Ground state of 28 particles with the Yukawa repulsion exp(−r)/r on a ring torus

28 identical classical particles lie on the torus (ρ − 1.5)² + z² = 1 (ρ is the distance from the z axis). Each of the 378 pairs adds v = exp(−r)/r, with r the straight-line distance. Enclose the lowest energy E₀ over all configurations.

Bounds are rounded outwards (lower ones down, upper ones up). Gaps come from the printed bounds.

The tangent in r² at r = 3.6 gives v ≥ 0.025046 − 0.001347r² (rounded outwards). All points lie in a ball of squared radius 6.25, so Σ_pairs r² ≤ 4900, and E₀ ≥ 2.8. A regular 28-gon at ρ = 2.5 has the distances 0.56, 1.113, 1.651, 2.169, 2.66, 3.117, 3.536, 3.909, 4.234, 4.505, 4.719, 4.875, 4.969, 5. Unrounded, they give v = 1.021, 0.2954, 0.1161, 0.05266, 0.02629, 0.01420, 0.008243, 0.005131, 0.003425, 0.002454, 0.001890, 0.001567, 0.001399, 0.001348, so E₀ ≤ 43.5.

The best of 600 numerical descents (point group D4), with its particles grouped by place on the meridian, and with distances and energies from the unrounded positions:
particles | ρ | z | azimuths φ (°) | nearest r | Σv within
4 | 1.326 | 0.985 | 0 90 180 270 | 1.313 | 0.380
4 | 2.043 | 0.84 | 48 138 228 318 | 1.321 | 0.085
4 | 2.415 | 0.403 | 14 104 194 284 | 1.313 | 0.042
4 | 2.5 | 0 | 73 163 253 343 | 1.359 | 0.036
4 | 2.415 | −0.403 | 42 132 222 312 | 1.313 | 0.042
4 | 2.043 | −0.84 | 8 98 188 278 | 1.321 | 0.085
4 | 1.326 | −0.985 | 56 146 236 326 | 1.313 | 0.380
Pairs between rows add 16.844. The total, verified and rounded up, gives E₀ ≤ 17.894.

Let K(x, x′) = Σ_m K_m(s, s′) cos m(φ − φ′), s being the place on the meridian. If each K_m is a positive semidefinite form in a few functions of s, then Σ_ij K, with i = j included, is a sum of squares. Subtracting it and sharing the one-body terms among the pairs gives E₀ ≥ 378 min [v − 2K(x, x′) + W(x) + W(x′)] with W = −K(x, x)/27. With functions adapted to the trial configuration above, a semidefinite program picks K at sampled positions, and the minimum is then bounded rigorously on small cells that cover all positions. Its dual, the relaxed optimum, is a pair distribution that no configuration need have. The table gives its (uncertified) particle count and mean z in zones cut midway between the rows above. Gaps are relative to 28a|v′(a)| = 13.3, with a = 1.31 the median nearest distance.
functions for m = 0, 1, … | relaxed optimum | lower bound | gap | seconds
4 3 2 1 | 1.84 at 0.96, 0.17 at 0.83, 11.94 at 0.5, 0.13 at 0.01, 11.47 at −0.5, 0.64 at −0.72, 1.81 at −0.97 | 11.54 | 48% | 5.3
6 5 3 2 2 1 | 3.74 at 0.98, 3.6 at 0.91, 3.43 at 0.47, 5.42 at 0.03, 4.38 at −0.39, 4.06 at −0.93, 3.37 at −0.98 | 15.59 | 17% | 5.5
8 7 5 5 4 3 2 1 1 | 3.31 at 0.95, 4.37 at 0.84, 5.44 at 0.45, 1.58 at 0.02, 6.03 at −0.46, 4.19 at −0.86, 3.08 at −0.95 | 17.534 | 2.7% | 7.3
12 11 9 7 7 6 5 4 3 2 2 1 | 4.26 at 0.98, 3.43 at 0.78, 5.79 at 0.43, 1.22 at −0.03, 5.53 at −0.43, 3.52 at −0.78, 4.25 at −0.98 | 17.790 | 0.78% | 14
13 12 11 10 9 7 7 6 5 4 3 3 2 1 1 | 3.84 at 0.97, 3.69 at 0.82, 6.05 at 0.42, 0.97 at −0.03, 5.99 at −0.43, 3.67 at −0.82, 3.79 at −0.97 | 17.800 | 0.71% | 22

A harmonic costs nothing on a thin ring where its own sum vanishes. On the trial's first row of 4, the unrounded angles give Σ_ij cos m(φ − φ′) = 0, 0, 0, 16, 0, 0, 0, 16, 0, 0, 0, 16, 0, 0 for m = 1 to 14. Of the best kernel's gap of 0.094 (with shares from unrounded values), 24% is the trial's Σ_ij K, led by m = 4 (13%), m = 8 (8%) and m = 0 (3%). Passing from sampled positions to whole cells loses 28%, and the rest is pairs above the minimum.

In all, 17.800 ≤ E₀ ≤ 17.894, a gap of 0.71% against the tangent's 113%.